A particle in a wavy disc with the harmonics 1, 3 and 6

A hard wall follows (0.6ρ cos t, ρ sin t), with ρ = 1 + 0.2 cos t − 0.05 cos 3t + 0.02 cos 6t. Bound the lowest eigenvalue λ of the continuum −∇² inside.

Bounds, including those on the sums u and v, are rounded outwards (lower ones down, upper ones up). Percentages come from the printed bounds.

The area is 0.61287π, so Faber–Krahn gives λ ≥ 9.436. In polar coordinates, these two sums solve −∇²ψ = k²ψ exactly, for k = 3.27 and 3.34:

u = J₀(3.27r) + 0.46 J₁(3.27r) cos θ − 0.63 J₂(3.27r) cos 2θ − 0.42 J₃(3.27r) cos 3θ + 0.67 J₄(3.27r) cos 4θ − 0.75 J₅(3.27r) cos 5θ + 3.1 J₆(3.27r) cos 6θ
v = J₀(3.34r) + 0.48 J₁(3.34r) cos θ − 0.57 J₂(3.34r) cos 2θ − 0.45 J₃(3.34r) cos 3θ + 0.62 J₄(3.34r) cos 4θ − 0.86 J₅(3.34r) cos 5θ + 3.2 J₆(3.34r) cos 6θ

Along the part of the wall that symmetry doesn't repeat, with each term rounded to three decimals and left out if that gives zero:

t | r, θ | u on the wall | v on the wall
0° | 0.702, 0.0° | 0.058 + 0.249 − 0.260 − 0.075 + 0.037 − 0.010 + 0.008 = 0.007 | 0.032 + 0.255 − 0.240 − 0.085 + 0.037 − 0.013 + 0.009 = −0.005
15° | 0.735, 24.1° | 0.001 + 0.218 − 0.181 − 0.026 − 0.005 + 0.006 − 0.009 = 0.004 | −0.026 + 0.223 − 0.167 − 0.029 − 0.005 + 0.008 − 0.010 = −0.006
30° | 0.832, 43.9° | −0.151 + 0.144 − 0.011 + 0.072 − 0.065 + 0.016 − 0.002 = 0.003 | −0.176 + 0.144 − 0.010 + 0.080 − 0.064 + 0.021 − 0.003 = −0.008
45° | 0.970, 59.0° | −0.313 + 0.064 + 0.144 + 0.142 − 0.058 − 0.017 + 0.047 = 0.009 | −0.331 + 0.060 + 0.129 + 0.157 − 0.057 − 0.022 + 0.055 = −0.009
60° | 1.072, 70.9° | −0.381 + 0.020 + 0.227 + 0.137 + 0.032 − 0.060 + 0.033 = 0.008 | −0.390 + 0.016 + 0.200 + 0.150 + 0.032 − 0.075 + 0.038 = −0.029
75° | 1.064, 80.9° | −0.377 + 0.011 + 0.276 + 0.074 + 0.108 − 0.042 − 0.044 = 0.006 | −0.387 + 0.009 + 0.245 + 0.081 + 0.106 − 0.052 − 0.051 = −0.049
90° | 0.980, 90.0° | −0.321 + 0.305 + 0.107 − 0.050 = 0.041 | −0.338 + 0.273 + 0.106 − 0.058 = −0.017
105° | 0.893, 99.1° | −0.232 − 0.027 + 0.290 − 0.057 + 0.065 + 0.021 − 0.018 = 0.042 | −0.254 − 0.026 + 0.263 − 0.063 + 0.065 + 0.026 − 0.020 = −0.009
120° | 0.797, 109.1° | −0.100 − 0.071 + 0.228 − 0.084 + 0.013 + 0.018 + 0.007 = 0.011 | −0.126 − 0.071 + 0.209 − 0.094 + 0.013 + 0.022 + 0.008 = −0.039
135° | 0.679, 121.0° | 0.099 − 0.131 + 0.118 − 0.070 − 0.018 + 0.004 + 0.007 = 0.009 | 0.073 − 0.135 + 0.109 − 0.078 − 0.018 + 0.005 + 0.008 = −0.036
150° | 0.582, 136.1° | 0.280 − 0.193 − 0.008 − 0.032 − 0.019 − 0.003 = 0.025 | 0.257 − 0.201 − 0.007 − 0.036 − 0.019 − 0.004 = −0.010
165° | 0.535, 155.9° | 0.370 − 0.244 − 0.123 + 0.012 − 0.002 − 0.001 − 0.001 = 0.011 | 0.348 − 0.255 − 0.115 + 0.013 − 0.002 − 0.002 − 0.002 = −0.015
180° | 0.522, 180.0° | 0.394 − 0.266 − 0.179 + 0.036 + 0.013 + 0.003 + 0.001 = 0.002 | 0.373 − 0.278 − 0.167 + 0.041 + 0.013 + 0.003 + 0.002 = −0.013

A fine grid with a bound on the second derivative proves u ≥ 0.0011 and v ≤ −0.0044 on the whole wall. As v(0) = 1, a nodal domain of v lies inside, so λ ≤ 3.34² = 11.1556. If u were negative somewhere inside, that nodal domain would have the level 3.27², and so by Faber–Krahn an area of at least 0.5408π. For r ≤ 0.3, |Jₘ(x)| ≤ (x/2)ᵐ/m! gives u ≥ J₀(0.981) − 0.312 > 0. The remaining area 0.52287π is too small. So u is positive, and by Barta λ ≥ 3.27² = 10.6929. Linear programs for the coefficients, which must leave a margin for the gaps in the grid, give:

highest order | lower | upper | gap/upper | time
0 | 4.93 | none found | – | 0.2 s
1 | 5.9 | 15.2 | 61% | 0.4 s
2 | 9.5 | 12.0 | 21% | 0.4 s
4 | 10.55 | 11.23 | 6.1% | 0.5 s
7 | 10.78 | 11.01 | 2.1% | 0.8 s
11 | 10.863 | 10.925 | 0.57% | 0.8 s
17 | 10.881 | 10.908 | 0.25% | 1.4 s

The best lower bound, 10.881, beats Faber–Krahn by 15%.